A ladder of bounds on the lowest ¹A₁, ³A₁ and ³B₂ levels of BHe₂⁷⁺ (equilateral triangle, R = 1.5 bohr)

Two electrons move in the continuum around fixed nuclei: B, He(1) and He(2) form an equilateral triangle of side R, where R = 1.5. In atomic units Ĥ = h₁ + h₂ + 1/r₁₂, with h = −∇²/2 − 5/r_B − 2/r_He(1) − 2/r_He(2). Energies omit the nuclear repulsion, 4/1.5 + 2·10/1.5 = 16. The point group is C2v, with B at (0, 0, 0.58), He(1) at (0, 0.75, −0.72) and He(2) at (0, −0.75, −0.72). In each of the sectors ¹A₁ (totally symmetric), ³A₁ and ³B₂ (transforming like y), the levels are E₀ ≤ E₁ ≤ …, with each multiplet counted once. Enclose E₀.

Bounds are rounded outwards (lower ones and ρ down, upper ones up). Percentage gaps come from the printed numbers.

The simplest bound unites the centres. With the hydrogen-like g_A = −∇²/2 − 9/r_A, h = (5/9)g_B + (2/9)g_He(1) + (2/9)g_He(2), so dropping the repulsion and filling each g's shells gives at least −81 for singlets (1s²) and −50.625 for triplets (1s 2s). The states of h below −2.05 are counted by the eigenvalues above 1 of its Birman–Schwinger kernel. Expanding that in 1950 Sturmians, with a bound on the rest, shows that eigenvalue number 28 is at most 0.975, so there are only 27: 12×a₁ + 6×b₂ + 6×b₁ + 3×a₂. Gaussian orbitals |i⟩ approximate those, and 3×b₂ + 2×b₁ + 6×a₁ + a₂ more allow for correlation. Bounds on their residuals prove h ≥ Σ eᵢ|i⟩⟨i| − 2.05(1 − P), where P projects on all 39. These are the main ones used below, with their radius about the centre of charge, their mean inverse distance from each kind of centre (which shows where they sit) and their e:

orbital | √⟨r²⟩ | ⟨1/r_B⟩ | ⟨1/r_He(1)⟩ | e
1a₁ | 0.664 | 5.00 | 0.67 | −15.185
2a₁ | 0.965 | 1.00 | 1.31 | −7.399
1b₂ | 1.12 | 0.92 | 1.25 | −6.393
3a₁ | 1.4 | 1.32 | 0.54 | −5.121
2b₂ | 1.2 | 1.13 | 0.98 | −5.047
4a₁ | 1.2 | 1.16 | 1.00 | −4.904
5a₁ | 1.6 | 0.70 | 0.80 | −3.823
3b₂ | 2.1 | 0.61 | 0.57 | −3.214
4b₂ | 1.9 | 0.66 | 0.65 | −2.792

¹A₁ has 18·19/2 (a₁⊗a₁) + 9·10/2 (b₂⊗b₂) + 8·9/2 (b₁⊗b₁) + 4·5/2 (a₂⊗a₂) = 262 configurations. ³A₁ has 18·17/2 (a₁⊗a₁) + 9·8/2 (b₂⊗b₂) + 8·7/2 (b₁⊗b₁) + 4·3/2 (a₂⊗a₂) = 223 configurations. ³B₂ has 18·9 (a₁⊗b₂) + 8·4 (b₁⊗a₂) = 194 configurations. Without repulsion a configuration has its bare energy, the sum of its e. A state with an electron outside P is only known to lie above −15.185 − 2.05 = −17.235, a ceiling on every bound from these orbitals. Bazley's projection restores part of the repulsion: by Cauchy–Schwarz, 1/r₁₂ is at least the operator that is (Q r₁₂ Q)⁻¹ on a set Q of configurations and 0 elsewhere, so that replacement lowers every level.

Alone in Q, a configuration is lifted by 1/⟨r₁₂⟩, which is less than its true ⟨1/r₁₂⟩, while the others stay at their bare energies. The lowest few are:

sector | configuration | bare | ⟨r₁₂⟩ | bare + 1/⟨r₁₂⟩ | ⟨1/r₁₂⟩
¹A₁ | (1a₁)² | −15.185 − 15.185 = −30.370 | 0.4384 | −28.09 | 3.12
¹A₁ | 1a₁ 2a₁ | −15.185 − 7.399 = −22.584 | 1.272 | −21.80 | 1.00
¹A₁ | 1a₁ 3a₁ | −15.185 − 5.121 = −20.306 | 1.060 | −19.36 | 1.31
¹A₁ | 1a₁ 4a₁ | −15.185 − 4.904 = −20.089 | 1.370 | −19.36 | 1.12
³A₁ | 1a₁ 2a₁ | −15.185 − 7.399 = −22.584 | 1.297 | −21.81 | 0.889
³A₁ | 1a₁ 3a₁ | −15.185 − 5.121 = −20.306 | 1.102 | −19.40 | 1.10
³A₁ | 1a₁ 4a₁ | −15.185 − 4.904 = −20.089 | 1.397 | −19.37 | 0.925
³A₁ | 1a₁ 5a₁ | −15.185 − 3.823 = −19.008 | 1.669 | −18.41 | 0.684
³B₂ | 1a₁ 1b₂ | −15.185 − 6.393 = −21.578 | 1.330 | −20.83 | 0.882
³B₂ | 1a₁ 2b₂ | −15.185 − 5.047 = −20.232 | 1.250 | −19.43 | 1.02
³B₂ | 1a₁ 3b₂ | −15.185 − 3.214 = −18.399 | 2.077 | −17.92 | 0.589
³B₂ | 1a₁ 4b₂ | −15.185 − 2.792 = −17.977 | 1.855 | −17.44 | 0.650

With Q made of all configurations of the lowest orbitals (38 s in all), each sector's first two levels are bounded as follows:

orbitals | size of Q in ¹A₁ | E₀ ≥ | E₁ ≥ | size of Q in ³A₁ | E₀ ≥ | E₁ ≥ | size of Q in ³B₂ | E₀ ≥ | E₁ ≥
1 | 1 | −28.089 | −22.584 | 0 | −22.584 | −20.306 | 0 | −21.578 | −20.232
2 | 3 | −28.068 | −21.785 | 1 | −21.813 | −20.306 | 0 | −21.578 | −20.232
3 | 4 | −28.068 | −21.783 | 1 | −21.813 | −20.306 | 2 | −20.827 | −20.232
4 | 5 | −28.065 | −21.783 | 1 | −21.813 | −20.306 | 2 | −20.827 | −20.232
6 | 10 | −28.033 | −21.775 | 4 | −21.804 | −20.089 | 6 | −20.802 | −19.352
9 | 21 | −27.992 | −21.726 | 12 | −21.768 | −19.393 | 10 | −20.801 | −19.349
13 | 34 | −27.987 | −21.720 | 21 | −21.764 | −19.389 | 21 | −20.786 | −19.345
27 | 126 | −27.964 | −21.711 | 99 | −21.757 | −19.361 | 90 | −20.784 | −19.311
33 | 184 | −27.897 | −21.696 | 151 | −21.749 | −19.340 | 147 | −20.765 | −19.257
39 | 262 | −27.681 | −21.674 | 223 | −21.737 | −19.304 | 194 | −20.760 | −19.247

For a normalized ψ of K symmetrized correlated Gaussians, λ = ⟨Ĥ⟩ is an upper bound and r = (Ĥ − λ)ψ is the residual. If λ < ρ ≤ E₁, then (Ĥ − E₀)(Ĥ − ρ) ≥ 0, which gives Temple's E₀ ≥ λ − ‖r‖²/(ρ − λ). Even with half its kinetic energy, h is certified to stay above −32. So with T the electrons' kinetic energy and any s > 0, Ĥ + c ≥ (T + s)/2 for c = 64 + s/2. Dividing the product by Ĥ + c discounts the residual's short wavelengths, and gives the weighted bound E₀ ≥ λ − μ(ρ + c)/(ρ − λ) for a certified μ ≥ 2⟨r|(T + s)⁻¹|r⟩. Both norms are rounded up far enough to cover the rounding of λ.

¹A₁ has ρ = −21.674, s = 20 and c = 74:

K | λ | ‖r‖² | μ | Temple's bound | weighted bound | seconds
2 | −26.858 | 299 | 1.10 | −84.6 | −37.962 | 0.1
4 | −27.253 | 207 | 0.296 | −64.4 | −30.030 | 0.3
8 | −27.375 | 98.3 | 0.0350 | −44.7 | −27.697 | 0.5
16 | −27.3885 | 42.8 | 0.00411 | −34.88 | −27.4262 | 1.1
32 | −27.39036 | 14.4 | 0.000437 | −29.91 | −27.39437 | 3.0
64 | −27.390540 | 5.38 | 2.71×10⁻⁵ | −28.332 | −27.390789 | 8.4
128 | −27.3905494 | 2.78 | 2.36×10⁻⁶ | −27.877 | −27.3905711 | 25

In the last row ρ − λ = 5.7165494, so the weighted bound subtracts 2.36×10⁻⁶·52.326/5.7165494 ≤ 0.0000217.

³A₁ has ρ = −19.304, s = 20 and c = 74:

K | λ | ‖r‖² | μ | Temple's bound | weighted bound | seconds
4 | −21.549 | 133 | 0.256 | −80.8 | −27.787 | 0.2
8 | −21.662 | 86.5 | 0.0798 | −58.4 | −23.514 | 0.4
16 | −21.706 | 40.2 | 0.0187 | −38.5 | −22.132 | 0.9
32 | −21.7159 | 20.9 | 0.00324 | −30.39 | −21.7894 | 2.2
64 | −21.71732 | 7.16 | 0.000281 | −24.69 | −21.72369 | 7.0
128 | −21.717432 | 3.14 | 3.55×10⁻⁵ | −23.02 | −21.718237 | 21
256 | −21.717445 | 2.06 | 5.62×10⁻⁶ | −22.571 | −21.717573 | 81

In the last row ρ − λ = 2.413445, so the weighted bound subtracts 5.62×10⁻⁶·54.696/2.413445 ≤ 0.000128.

³B₂ has ρ = −19.247, s = 20 and c = 74:

K | λ | ‖r‖² | μ | Temple's bound | weighted bound | seconds
4 | −20.508 | 132 | 0.301 | −125.2 | −33.578 | 0.2
8 | −20.672 | 89.3 | 0.109 | −83.4 | −24.861 | 0.6
16 | −20.727 | 50.2 | 0.0228 | −54.7 | −21.571 | 1.1
32 | −20.737 | 20.9 | 0.00282 | −34.8 | −20.841 | 2.7
64 | −20.73898 | 6.55 | 0.000265 | −25.13 | −20.74871 | 7.2
128 | −20.73908 | 3.41 | 4.32×10⁻⁵ | −23.03 | −20.74067 | 21
256 | −20.739095 | 2.42 | 1.04×10⁻⁵ | −22.37 | −20.739477 | 79

In the last row ρ − λ = 1.492095, so the weighted bound subtracts 1.04×10⁻⁵·54.753/1.492095 ≤ 0.000382.

Here are the lower bounds together. In brackets is each one's gap to the best upper bound, relative to the ionization energy (the ion's ground energy, from a separate trial function, less this level's upper bound: −15.176 + 27.390 = 12.214 for ¹A₁, −15.176 + 21.717 = 6.541 for ³A₁, −15.176 + 20.739 = 5.563 for ³B₂).

method | ¹A₁ | ³A₁ | ³B₂
united centres | −81 (439%) | −50.625 (442%) | −50.625 (537%)
bare | −30.370 (24%) | −22.584 (13%) | −21.578 (15%)
Bazley, one configuration | −28.089 (5.7%) | −21.813 (1.5%) | −20.827 (1.6%)
Bazley, 39 orbitals | −27.681 (2.4%) | −21.737 (0.30%) | −20.760 (0.38%)
Temple | −27.877 (4.0%) | −22.571 (13%) | −22.37 (29%)
weighted | −27.3905711 (0.00018%) | −21.717573 (0.0020%) | −20.739477 (0.0069%)
E₀ ∈ | [−27.3905711, −27.3905494] | [−21.717573, −21.717445] | [−20.739477, −20.739095]

³A₁ − ¹A₁ is in [5.6729764, 5.6731261], and the first row whose bound on ³A₁ proves that order is "bare". ³B₂ − ¹A₁ is in [6.6510724, 6.6514761], and the first row whose bound on ³B₂ proves that order is "bare". Adding 16 for the centres puts ¹A₁ above −11.391, at least 10.581 above separated ground-state B³⁺ + He²⁺ + He²⁺ (at most −(5 − 5/16)² ≤ −21.972, by a screened 1s² trial function). Adding 16 for the centres puts ³A₁ above −5.718, at least 8.782 above separated ground-state B⁴⁺ + He⁺ + He²⁺ (−25/2 − 2 = −14.5). The lowest triplet is ³A₁, as the same methods give ³B₂ ≥ −20.739477, ³B₁ ≥ −19.788 and ³A₂ ≥ −18.130. The last trial functions have these means, which are not bounds (Σ runs over the electrons, and equivalent centres are averaged):

state | kinetic energy | r₁₂ | 1/r₁₂ | Σ1/r_B | Σ1/r_He(1)
¹A₁ | 21.944 | 0.485 | 2.804 | 9.350 | 1.347
³A₁ | 15.027 | 1.38 | 0.820 | 5.890 | 2.028
³B₂ | 15.541 | 1.46 | 0.777 | 5.783 | 2.036